Heat-bath dynamics of sequences of 3 letters with forbidden neighbours

Each site of an infinite chain holds one of a, b, c. There may be no string cb. A configuration's weight has a factor 3 for each b. At rate 1 each site is redrawn given all the others. Bound the generator's gap Δ in equilibrium.

All bounds are rounded outwards (lower ones down, upper ones up). The percentage width comes from the printed bounds, as does the percentage after “at least”, which is rounded down.

Minus the generator is H = Σhᵢ, with projectors hᵢ = 1 − (conditional average over site i). In each context, with a dot for that site, the odds of a:b:c are
1:3:1 in a·a a·c b·a b·c
1:3:0 in a·b b·b
1:0:1 in c·a c·c
Elsewhere its value is forced.
The moves connect all fillings of 2 or more sites, so only constants are invariant.

Path coupling gives Δ ≥ κ if a one-site difference between two copies always heals faster, by κ, than it spreads. The same update rule extends to forbidden configurations, so the copies may pass through those. The difference heals at rate 1, and spreads at the total variation by which it shifts a neighbour's law. When the site beyond is a, b, c, that is:
difference | left | right | worst total
a/b | 1/5, 1/5, 1/2 | 0, 0, 0 | 1/2
a/c | 0, 0, 0 | 3/5, 3/4, 3/5 | 3/4
b/c | 1/5, 1/5, 1/2 | 3/5, 3/4, 3/5 | 5/4
So κ = 1 − 5/4 = −1/4, which fails.

On 2 free sites (in parentheses) between fixed ones, the slowest blocks of H are
a(aa,ab,ba,bb,ca)b (and 1 more with this spectrum): [[31,−15,−12,0,−4], [−5,20,0,−15,0], [−4,0,23,−15,−4], [0,−5,−5,10,0], [−4,0,−12,0,16]]/20, characteristic polynomial x(x − 1)(x − 2)(20x² − 40x + 17), eigenvalues 0, (10 − √15)/10, 1, (10 + √15)/10, 2
c(aa,ab,ac,ca,cc)a (and 1 more with this spectrum): [[13,−6,−2,−5,0], [−2,4,−2,0,0], [−2,−6,13,0,−5], [−5,0,0,10,−5], [0,0,−5,−5,10]]/10, characteristic polynomial x(x − 1)(x − 2)(10x² − 20x + 7), eigenvalues 0, (10 − √30)/10, 1, (10 + √30)/10, 2
c(aa,ab,ca)b: [[5,−3,−2], [−1,1,0], [−2,0,2]]/4, characteristic polynomial x(8x² − 16x + 5), eigenvalues 0, (4 − √6)/4, (4 + √6)/4

A short certificate, checked exactly, is M = {h₁,h₂} + ΣᵢΣ_P aᵢ(P) Pᵢ ≥ 0, where h = ΣP, with one projector P for each context:
context | a₁, a₂ | 1 − Σa
a·a, a·c, b·a, b·c | 0.35, 0.35 | 0.3
a·b, b·b | 0.1, 0.6 | 0.3
c·a | 0.95, −0.25 | 0.3
c·c | 0.9, −0.2 | 0.3
The anticommutators have total weight 1 at distance 1, as in H², and farther terms commute and have products ≥ 0. So the translates of M add up to at most H² − 0.3H, and Δ ≥ 0.3.

The transfer matrix on a, b, c is [[1,3,1], [1,3,1], [1,0,1]]. From x(x² − 5x + 3) = 0 its top eigenvalue is (5 + √13)/2, with left vector (1, 2.303, 1) and right (1, 1, 0.3028). Unrounded, these give P(aa) = 0.0645, P(ab) = 0.1934, P(ac) = 0.0195, P(ba) = 0.1484, P(bb) = 0.4453, P(bc) = 0.0449, P(ca) = 0.0645, P(cc) = 0.0195.

Upper bounds. A test function Σₓe^(ikx)uₓ gives Δ ≤ f/S, its Dirichlet form over its variance, per site. Below, [w] is 1 where the string w occurs and 0 elsewhere. For u = [b] − [c] at k = 0, f sums probability × rate × |change|² over one direction of each move that contributes: (b→a)a 0.148433 × 1/5 × 1; (b→a)b 0.445300 × 1/4 × 1; (b→a)c 0.0449420 × 1/5 × 1; a(c→a) 0.0195164 × 1/5 × 1; a(c→b) 0.0195164 × 3/5 × 4; b(c→a) 0.0449420 × 1/5 × 1; b(c→b) 0.0449420 × 3/5 × 4; c(c→a) 0.0195164 × 1/2 × 1. S is the Fourier sum of the covariances at all distances, and both come from unrounded values. The best few distinct bounds from each length of string, with k the best multiple of π/2 or π/3 for each u:
u | mean | covariance at distance 0, 1, … | k | S | f | Δ ≤
[b] | 0.639 | 0.231, 0.0374, 0.00606 | 0 | 0.3200 | 0.1887 | 0.590
[c] | 0.0840 | 0.0769, 0.0125, 0.00202 | 0 | 0.1067 | 0.06132 | 0.575
[a] − [c] | 0.193 | 0.324, −0.0374, −0.00606 | π | 0.388 | 0.279 | 0.720
[b] − [c] | 0.555 | 0.415, 0.112, 0.0182 | 0 | 0.6827 | 0.3274 | 0.480
[bb] | 0.445 | 0.247, 0.112, 0.0182 | 0 | 0.5148 | 0.3981 | 0.774
[ca] | 0.0645 | 0.0603, −0.00415, −0.000673 | 0 | 0.05039 | 0.04185 | 0.831
[bbb] | 0.310 | 0.214, 0.120, 0.0545 | 0 | 0.584 | 0.539 | 0.923
[cab] | 0.0449 | 0.0429, −0.00202, −0.00202 | π | 0.0435 | 0.0432 | 0.994
Optimizing u on 2, 3, 4, 5, 6 sites (5, 13, 34, 89, 233 parameters, 0.3 s) gives Δ ≤ 0.4665, 0.46451, 0.46439, 0.46438, 0.46438 at k = 0.

Lower bounds. Let εₘ be the least nonzero level of m consecutive terms with the worst fixed boundary. Terms more than 1 apart commute, so their products are ≥ 0, and ‖h‖ ≤ 1. Squaring the block and adding its translates, as Knabe did, then gives Δ ≥ (mεₘ − 1)/(m − 1). Gosset and Mozgunov's weights j(m + 1 − j) on the terms give (28/27)(ε₆ − 3/28) at m = 6. More flexibly, a semidefinite program makes Σᵢⱼhᵢhⱼ/(m − |i − j|) − γΣhᵢ/m + Y⊗1 − 1⊗Y ≥ 0 on the block, where Y acts on the excited states of m − 1 terms, within each class of strings that they connect. Over all translates Y cancels and only distant products are missing, so H² ≥ γH and Δ ≥ γ.
m | largest matrix | εₘ ≥ | that boundary | Knabe | Gosset–Mozgunov | unknowns in Y | γ | seconds
2 | 8 | 0.3876 | c…b | none | none | 16 | 0.427 | 0.04
3 | 21 | 0.3876 | c…b | 0.0814 | 0.121 | 155 | 0.4613 | 0.07
4 | 55 | 0.3876 | c…b | 0.183 | 0.223 | 1180 | 0.46410 | 0.9
5 | 144 | 0.3876 | c…b | 0.2345 | 0.267 | – | not run | 0.04
6 | 377 | 0.3876 | c…b | 0.265 | 0.290 | – | not run | 0.4

What mattered at m = 4. Each version of that inequality is limited by a worst block state (uncertified), whose products at distance 0, 1, … add up to about the best γ, in units of its energy. With Y = 0 it has 41, 49, 9, 1% of its energy on successive terms, whereas Y forces equal shares.
version | % of its energy in the leading contexts | products by distance | γ
Y = 0 | c·a: 33, a·b: 25, a·a: 21, c·c: 10, the rest: 11 | 1.000, −0.817, ≈0, ≈0 | 0.183
no products beyond distance 1 | b·a: 23, a·a: 21, b·c: 15, a·c: 15, the rest: 26 | 1.000, −0.558 | 0.441
full | b·a: 35, a·a: 18, b·c: 14, b·b: 12, the rest: 21 | 1.000, −0.541, 0.005, 0.0003 | 0.46410

So 0.46410 ≤ Δ ≤ 0.46438, a width of 0.060% of the upper bound. The level ε₆ ≤ 0.3877, with 41, 48, 9, 2, <1, ≈0% of its energy on successive terms, lies at least 16% below Δ: the ends put it inside the bulk gap.